Two-sided bounds on the ionization energies of HGaO

HGaO is linear, in the order H–Ga–O along z. It has Ga–H = 1.53 Å and Ga–O = 1.65 Å. Ĥ is the Coulomb Hamiltonian of 10 electrons (30 more are frozen) in 9 orbitals: 8σ² 9σ² 10σ² 4π⁴ of Hartree–Fock (RHF) in cc-pVDZ, and the span of their 4 most occupied MP2 natural virtuals. Its rounded integrals define a finite-basis problem, not the continuum one. Energies are in eV, with totals counted from E(RHF) = −1998.599 Eh. The Fock levels are 8σ −30.76 (60% on O), 9σ −15.99 (54% on Ga), 10σ −12.14 (71% on O), 4π −10.89 (84% on O), 11σ 11.48 (52% on Ga), 5π 12.44 and 12σ 33.21. Percentages are uncertified weights of orbitals on atoms and, below, of vectors in excitations i → a of the RHF determinant (only the largest are listed).

ψ is the lowest of 1436 ¹A₁ states (in C₂v). Bound the vertical ionization energies I₁ ≤ I₂ ≤ …, counted within each symmetry, to ²B₂ and ²A₁ states of HGaO⁺ in the same orbitals, with trial spaces of up to n + 1 holes and n particles (1h, 2h1p, …) and sharp floors under higher levels. Bounds are rounded outwards. Widths are taken from the printed bounds; other table entries, intermediate steps and diagnostics use unrounded values.

As exceptions, the intervals for I + ε and comparisons between bounds come from the printed numbers. In the tables, the Ritz value θ₁ is an upper bound, and so is rounded up.

A converged Temple bound fixes ψ's energy at −3.8717. Counted from there, Ritz values θ_j are upper bounds on I_j. Let W be the Gram matrix of their residuals, with W₁₁ = σ₁². Let β_m be level m + 1, rounded down after an untimed diagonalization and proved by a Cholesky factorization, so that I_(m+1) ≥ β_m. If θ_m < β_m, the eigenvalues of the m×m matrix θ_j δ_jk − W_jk/√((β_m − θ_j)(β_m − θ_k)) are lower bounds on I₁ to I_m (Lehmann; Temple for m = 1).

²B₂ has 2200 states, beginning with 89% 4π hole, 55% 10σ 4π → 11σ, 50% 4π² → 5π and 45% 10σ 4π → 11σ, and β₁ = 22.43, β₂ = 23.24 and β₃ = 23.63. The bare 4π hole has θ = 10.889 + 3.872, and 44% of its variance is from 2h1p terms; its largest part is 23% 4π² → 5π. At 5h4p, θ₁ = 9.640, θ₂ = 22.442, W₁₁ = 2.362, W₂₂ = 0.8721 and |W₁₂| = 0.1069. Temple gives I₁ ≥ 9.640 − 2.362/(22.43 − 9.640) ≈ 9.45. For m = 2 the diagonal is 9.640 − 2.362/13.600 = 9.47 and 22.442 − 0.8721/0.798 = 21.35, and the coupling 0.1069/√(13.600×0.798) = 0.0324, so I₁ ≥ 9.46 and I₂ ≥ 21.34.
space | size | ms | θ₁ | σ₁ | I₁ ≥ (m = 1) | I₁ ≥ (m = 2) | I₁ ≥ (m = 3) | I₂ without β₁
1h | 1 | 5 | 14.77 | 17.3 | −24.10 | – | – | –
2h1p | 26 | 12 | 11.23 | 9.32 | 3.46 | – | – | ≤ 26.11
3h2p | 200 | 14 | 10.22 | 7.16 | 6.01 | −179 | – | [6.28, 23.07]
4h3p | 725 | 55 | 9.66 | 1.87 | 9.37 | −3.65 | −32.27 | [9.41, 22.64]
5h4p | 1475 | 370 | 9.65 | 1.54 | 9.45 | 9.46 | 9.47 | [21.34, 22.45]
6h5p | 2000 | 1000 | 9.6223 | 0.252 | 9.6173 | 9.6176 | 9.6177 | [22.33, 22.44]
At 4h3p, m = 3 is 140 times looser than Temple.

²A₁ has 2308 states, beginning with 89% 10σ hole, 90% 9σ hole, 86% 4π² → 11σ and 35% 10σ 4π → 5π, and β₁ = 15.46, β₂ = 22.71 and β₃ = 23.06. The bare 10σ hole has θ = 12.145 + 3.872, and 41% of its variance is from 2h1p terms; its largest part is 24% 10σ 4π² → 5π². At 4h3p, Temple gives I₁ ≥ 11.029 − 2.337²/(15.46 − 11.029) ≈ 9.79.
space | size | ms | θ₁ | σ₁ | I₁ ≥ (m = 1) | I₁ ≥ (m = 2) | I₁ ≥ (m = 3) | I₂ without β₁
1h | 3 | 13 | 16.02 | 17.0 | – | −66.25 | – | [−26.71, 19.87]
2h1p | 37 | 13 | 12.73 | 9.60 | −21.01 | −48.48 | – | [3.75, 19.33]
3h2p | 229 | 17 | 11.58 | 7.12 | −1.48 | 6.93 | – | [10.89, 15.85]
4h3p | 767 | 70 | 11.03 | 2.34 | 9.79 | 10.29 | −69.61 | [11.86, 15.77]
5h4p | 1541 | 510 | 11.00 | 1.56 | 10.44 | 10.78 | 10.79 | [15.17, 15.48]
6h5p | 2079 | 1300 | 10.979 | 0.396 | 10.944 | 10.965 | 10.965 | [15.31, 15.47]
At 3h2p, m = 2 is 2.8 times as tight as Temple. At 4h3p, m = 3 is 65 times looser than Temple.

The best bounds, including those from β, compare with Koopmans' theorem (ε is the Fock level, as rounded) as follows, for the distinct tabulated levels enclosed to within 2 eV:
state | largest part | I | width/I | Koopmans' −ε | I + ε
1 ²B₂ | 89% 4π hole | [9.6177, 9.6223] | 0.048% | 10.89 | [−1.2723, −1.2677]
1 ²A₁ | 89% 10σ hole | [10.965, 10.979] | 0.13% | 12.14 | [−1.175, −1.161]
2 ²A₁ | 90% 9σ hole | [15.46, 15.47] | 0.065% | 15.99 | [−0.53, −0.52]
2 ²B₂ | 55% 10σ 4π → 11σ | [22.43, 22.44] | 0.045% | – | –